7 repelling beads joined by 10 springs

Classical beads a to g move in a plane. Each of the springs ab, af, bc, bf, cd, cf, de, dg, ef, fg has the energy r²/2, and each of the 21 pairs of beads adds −ln r, r being their distance. Springs can cross. Enclose the lowest energy E₀.

Bounds are rounded outwards (lower ones down, upper ones up), the best c down, and energies in other dimensions up. Unless stated otherwise, gaps come from the printed bounds, and shares of the gap are rounded so that they add up.

For any w > 0, −ln r ≥ m(w) − wr²/2 with m = (1 + ln w)/2, and equality at w = 1/r². Giving each pair a weight w leaves Σ m(w) plus a quadratic form in the positions, with the matrix Ω = L − L(w), where L is the springs' graph Laplacian and L(w) that of the weights. So Ω ⪰ 0 proves E₀ ≥ Σ m(w).

Equal weights. The degrees are 2, 3, 3, 3, 2, 5, 2, and det(λ − L) = λ(λ − 2)(λ⁵ − 18λ⁴ + 122λ³ − 386λ² + 562λ − 294). Its lowest nonzero root, 1.1891, must cover the eigenvalue 7w of L(w), so w = 0.1698 (rounded down) and E₀ ≥ −8.12.

Paths. There are 10, 10, 1 pairs at graph distances D = 1, 2, 3. Try w = c/D². By Cauchy–Schwarz a pair's r² is at most D times the sum of r² along a shortest path, so it loads each spring there by c/D, shared equally among such paths. The loads, divided by c, are
ef fg: 1 + (10/3)/2 + (1/4)/3 = 2.75
af: 1 + (5/2)/2 + (3/4)/3 = 2.5
cd: 1 + (7/3)/2 + (1/2)/3 = 2.3333
bf: 1 + 2/2 = 2
cf: 1 + (11/6)/2 + (1/4)/3 = 2
bc: 1 + (3/2)/2 + (1/4)/3 = 1.8333
de dg: 1 + (4/3)/2 + (1/4)/3 = 1.75
ab: 1 + (1/2)/2 + (1/4)/3 = 1.3333
Loads up to 1 keep Ω ⪰ 0, so c ≈ 0.3636. The unrounded c gives m ≈ −0.0058, −0.6989, −1.1044 and E₀ ≥ −8.16. Testing Ω directly allows c = 0.4737, for −5.38.

Free weights. E is convex in the Gram matrix of the beads, so its minimum in 6 dimensions is easy to find, and its unrounded distances give the best w, here rounded down.
pairs | D | r | w | m | r in 2D
ab | 1 | 1.105 | 0.819 | 0.4002 | 1.06
af | 1 | 1.696 | 0.347 | −0.0292 | 1.74
bc | 1 | 1.393 | 0.515 | 0.1682 | 1.35
bf | 1 | 1.296 | 0.594 | 0.2396 | 1.28
cd | 1 | 1.622 | 0.379 | 0.0149 | 1.75
cf | 1 | 1.176 | 0.722 | 0.3371 | 0.94
de dg | 1 | 1.251 | 0.639 | 0.2761 | 0.93–1.25
ef fg | 1 | 1.752 | 0.325 | −0.0620 | 1.69–2.03
ac | 2 | 2.358 | 0.179 | −0.3602 | 2.25
ae ag | 2 | 3.287 | 0.0925 | −0.6903 | 3.14–3.71
bd | 2 | 2.841 | 0.123 | −0.5478 | 2.91
be bg | 2 | 2.873 | 0.121 | −0.5560 | 2.90–2.96
ce cg | 2 | 2.064 | 0.234 | −0.2262 | 1.56–2.28
df | 2 | 1.845 | 0.293 | −0.1138 | 1.75
eg | 2 | 1.847 | 0.293 | −0.1138 | 2.15
ad | 3 | 3.526 | 0.0804 | −0.7604 | 3.48
Ω has the diagonal 0.39, 0.707, 0.737, 0.847, 0.296, 2.394, 0.296, and exact elimination finds only the positive pivots 0.390, 0.623, 0.396, 0.01, 0.004, 0.004. So E₀ ≥ −3.29. Weights of 14 digits (<0.01 s) give −3.27, and with the best of 150 descents in 2D,
−3.27 ≤ E₀ ≤ −2.87.

Relative to the spring energy, which the virial theorem fixes at 10.5, the gap is 50% with equal weights, 50% with paths, 24% with the best c and 3.8% with free weights. The relaxed optimum spans 3 dimensions (numerically), with Σx² = 10.8, 1.84, 1.71 along its principal axes. The trial has Σx² = 11.4, 3.26. Of the gap, from unrounded values, 29.2% is the quadratic form Ω, and the tangents lose 70.8%, led by the rows of ce (19.6%), de (18.3%) and cf (11.1%). The best energies found in 1D (−0.91) and in 3D (−3.26) obey the same bound.